He⁺ in a hard sphere with a trigonal field and a magnetic field

In atomic units and without spin, H = ½(p + A)² − 2/r + 0.3(x³ − 3xy²), with A = 2(−y, x, 0), in the continuum ball r < 2, with ψ = 0 at its wall. Enclose E, the lowest level with L_z ≡ 1 mod 3 and even parity in z. Levels are counted within that sector.

Bounds are rounded outwards (lower ones and floors down, upper ones up). Gaps come from the printed numbers.

Split off U = 0.3(x³ − 3xy²) + 2(x² + y²), which is at least −2.4 in the ball. The rest, including 2L_z, separates, and local energies bound its first levels:
level | orbital (m) | at least | with U = −2.4
1 | 3d (−2) | −1.515 | −3.915
2 | 6h (−5) | −0.453 | −2.853
3 | 2p (1) | 2.574 | 0.174
4 | 5g (−2) | 2.919 | 0.519
5 | 9l (−8) | 3.155 | 0.755
6 | 4d (−2) | 4.273 | 1.873
7 | 8k (−5) | 5.665 | 3.265
8 | 4f (1) | 6.572 | 4.172

Try f = r(2 − r)Y(1, 1), where Y(ℓ, m) are normalized spherical harmonics with Condon–Shortley signs.
  (x³ − 3xy²)Y(1, 1) = r³[−(6√5/35)Y(2, −2) − (4√105/105)Y(4, 4) + (2√15/105)Y(4, −2)], and ⟨r³⟩ = 7/3.
  (x² + y²)Y(1, 1) = r²[(4/5)Y(1, 1) − (2√14/35)Y(3, 1)], and ⟨r²⟩ = 5/3.
With ⟨½p²⟩ = 21/8 and ⟨1/r⟩ = 7/8, E ≤ 2.625 − 1.75 + 2 + 8/3 ≤ 5.542, and the variance is 8.480. Temple's bound E ≥ ⟨H⟩ − variance/(ρ − ⟨H⟩) needs a floor ρ under level 2 but above ⟨H⟩, and −2.853 is too low.

To raise it, replace U by sU − 2.4(1 − s), so that every level rises with s. A floor ρ for one level then stays valid at larger s. There, each negative root of (H − ρ)v = μ(H − ρ)²v in a basis gives a floor ρ + 1/μ for one of the levels below (Lehmann). With 225 polynomials, and each s chosen beforehand from their Ritz values:
s | floor used | new floors, from level 1 | seconds, given the matrices
0.1 | 4.172 for level 8 | −3.396, −2.209, 0.617, 1.002, 1.464, 2.369, 3.851 | 0.02
0.35 | 3.851 for level 7 | −2.131, −0.617, 1.694, 2.186, 3.227, 3.616 | 0.02
0.55 | 3.227 for level 5 | −1.150, 0.636, 2.527, 3.108 | 0.02
0.65 | 3.108 for level 4 | −0.668, 1.255, 2.935 | 0.02
0.9 | 2.935 for level 3 | 0.513, 2.782 | 0.02
With ρ = 2.782 as the floor for level 2, the single function f still gives nothing. Two orthogonal functions, each normalized, do better:
function | row of H | row of H² | coefficient
r²(2 − r)Y(2, −2) | 2.49, 3.25 | 23.31, 65.72 | 10
r²(2 − r)(r − 7/5)Y(2, −2) | 3.25, 9.31 | 65.72, 224.78 | −3
That mixture has ⟨H⟩ ≈ 137.79/109 ≈ 1.26, ⟨H²⟩ ≈ 410.82/109 ≈ 3.77 and variance 2.18, so −0.2 ≤ E ≤ 1.3.

Lehmann's lower bound is Temple's for the best mixture. Here it and Ritz's upper bound use polynomials in r, x, y and z that vanish at the wall, and Δ ≈ 2.41 is the distance to level 2.
degree | functions | Lehmann from 2.782 | Ritz | gap/Δ | seconds, given the matrices
2 | 1 | no bound | 5.542 | – | 0.003
3 | 3 | −50 | 3 | 22 | 0.004
4 | 6 | −0.1 | 1.2 | 0.54 | 0.003
5 | 11 | 0.84 | 1.04 | 0.083 | 0.003
6 | 18 | 0.911 | 0.998 | 0.036 | 0.003
8 | 39 | 0.9729 | 0.9772 | 0.0018 | 0.004
10 | 72 | 0.97610 | 0.97652 | 1.7e-4 | 0.006
12 | 120 | 0.976471 | 0.976484 | 5.4e-6 | 0.01
15 | 225 | 0.976483126 | 0.976483157 | 1.3e-8 | 0.03
The first floor, −2.853, is below E itself.

The best function has ⟨x³ − 3xy²⟩ ≈ −0.249 (f has 0) and ⟨x² + y²⟩ ≈ 1.14 (f has 1.33), and its largest weights are 0.9736 on Y(2, −2), 0.0131 on Y(4, −2), 0.0107 on Y(5, −5), 0.0024 on Y(1, 1) and 1.1e-4 on Y(6, −2) (uncertified).

Scaling the applied fields:
factor | steps in s | level 2's floor before | after | lower | upper
0.1 | 1 | 1.845 | 2.113 | 0.79435 | 0.79436
0.3 | 1 | 0.565 | 1.555 | 1.33671 | 1.33672
0.7 | 3 | 0.294 | 2.909 | 0.97457 | 0.97458
1 | 5 | −2.853 | 2.782 | 0.97648 | 0.97649
At factor 1.3 no bound was found.